The best order of 5 unequal ions in a linear harmonic trap

5 classical particles move on the x axis: 2 of kind A (charge q = 3, trap energy 1.5x²), 2 of kind B (charge q = 4, trap energy 2x²) and 1 of kind C (charge q = 9, trap energy 4.5x²). A pair at distance r adds qq′/r. Find the order in the ground state, and enclose its energy E₀.

Bounds, including the cost of other orders, are rounded outwards (lower ones down, upper ones up), and the closest rival's energy down and its slack up. Percentages come from the printed bounds.

Clusters first. Write each trap energy as kx²/2. The k total 23, so Lagrange's identity bounds the trap energy below by Σ_pairs kk′r²/46, and each pair can be minimized alone.
pair | number | energy | best r | minimum
AA | 1 | (9/46)r² + 9/r | 2.844 | 4.7471
AB | 4 | (6/23)r² + 12/r | 2.844 | 6.3294
AC | 2 | (27/46)r² + 27/r | 2.844 | 14.2412
BB | 1 | (8/23)r² + 16/r | 2.844 | 8.4392
BC | 2 | (18/23)r² + 36/r | 2.844 | 18.9882
So E₀ ≥ 104.96. The sum of a triple's three such pair energies has the minimum (certified as below) ABA 19.266 (×2), ACA 35.621 (×1), ABB 23.431 (×2), ACB 42.629 (×4), BCB 50.360 (×1). Each pair lies in 3 triples, and dividing the total by 3 gives E₀ ≥ 113.96. The 5 clusters of 4, divided by 3, give 122.18.

In a fixed order each pair energy is convex in x′ − x, so it lies above its tangent at trial positions, a constant force qq′/r². The particles then decouple. With G the net force on one from the others, minimizing kx²/2 − Gx gives E ≥ E_trial − Σ (kx − G)²/(2k) for that whole order. Take ABCBA at −3.2, −1.8, 0, 1.8, 3.2. For each later particle, a row gives the distance, the pair energy and the force on that particle.
A₁ | 1.4, 8.5714, 6.122 | 3.2, 8.4375, 2.637 | 5, 2.4, 0.48 | 6.4, 1.4063, 0.22
B₂ | 1.8, 20, 11.111 | 3.6, 4.4444, 1.235 | 5, 2.4, 0.48
C₃ | 1.8, 20, 11.111 | 3.2, 8.4375, 2.637
B₄ | 1.4, 8.5714, 6.122
particle | G | kx | slack
A₁ | −9.459 | −9.6 | 0.00331
B₂ | −6.704 | −7.2 | 0.0308
C₃ | 0 | 0 | 0
B₄ | 6.704 | 7.2 | 0.0308
A₅ | 9.459 | 9.6 | 0.00331
The rows' pair energies sum to 20.8152 + 26.8444 + 28.4375 + 8.5714, and the trap adds 43.6800. The minimum for ABCBA is therefore in [128.280, 128.349].

trial for ABCBA | lower | upper | gap/E₀
equal spacing 1.6 from −3.2, matched to the equilibrium | 122.0 | 129.3 | 5.7%
equilibrium rounded to 0.1 | 128.280 | 128.349 | 0.054%
equilibrium rounded to 0.01 | 128.33056 | 128.33146 | 0.00070%
equilibrium rounded to 0.001 | 128.33123982 | 128.33124012 | 2.3×10⁻⁷%
Measured from the final upper bound, the cluster bounds leave 18%, 11% and 4.8%.

The closest rival, AACBB, taken at −3.19, −1.92, −0.26, 1.48, 2.95, has the unbalanced forces −0.024, −0.002, −0.101, 0.155, −0.078, so it can't go below its energy less its slack, 128.756 − 0.005 = 128.751. Certifying all 16 orders (up to reflection) at their equilibria, in interval arithmetic, took 0.03 s.
rank | order | spacings | E, at least
1 | ABCBA | 1.40, 1.77, 1.77, 1.40 | 128.33124007
2 | AACBB | 1.27, 1.66, 1.75, 1.46 | 128.756
3 | ABCAB | 1.40, 1.77, 1.63, 1.34 | 128.768
4 | BACAB | 1.34, 1.63, 1.63, 1.34 | 129.207
5 | ABBCA | 1.37, 1.31, 1.70, 1.90 | 129.249
6 | AABCB | 1.24, 1.20, 1.70, 1.96 | 129.38
7 | ABACB | 1.37, 1.19, 1.57, 1.96 | 129.50
8 | ACBAB | 1.90, 1.70, 1.18, 1.30 | 129.77
9 | ACABB | 1.90, 1.56, 1.17, 1.43 | 129.86
10 | BAACB | 1.29, 1.07, 1.56, 1.96 | 130.05
11 | AABBC | 1.22, 1.18, 1.24, 1.73 | 132.12
12 | ABBAC | 1.36, 1.27, 1.13, 1.59 | 132.26
13 | ABABC | 1.35, 1.15, 1.13, 1.73 | 132.34
14 | BABAC | 1.28, 1.15, 1.13, 1.59 | 132.81
15 | BAABC | 1.28, 1.04, 1.12, 1.72 | 132.92
16 | BBAAC | 1.41, 1.13, 1.01, 1.58 | 133.01
The first equilibrium's energy is at most 128.33124008. So 128.33124007 ≤ E₀ ≤ 128.33124008, and the ground state is ABCBA. Any inequivalent order costs at least 0.42 more, about 0.33% of E₀.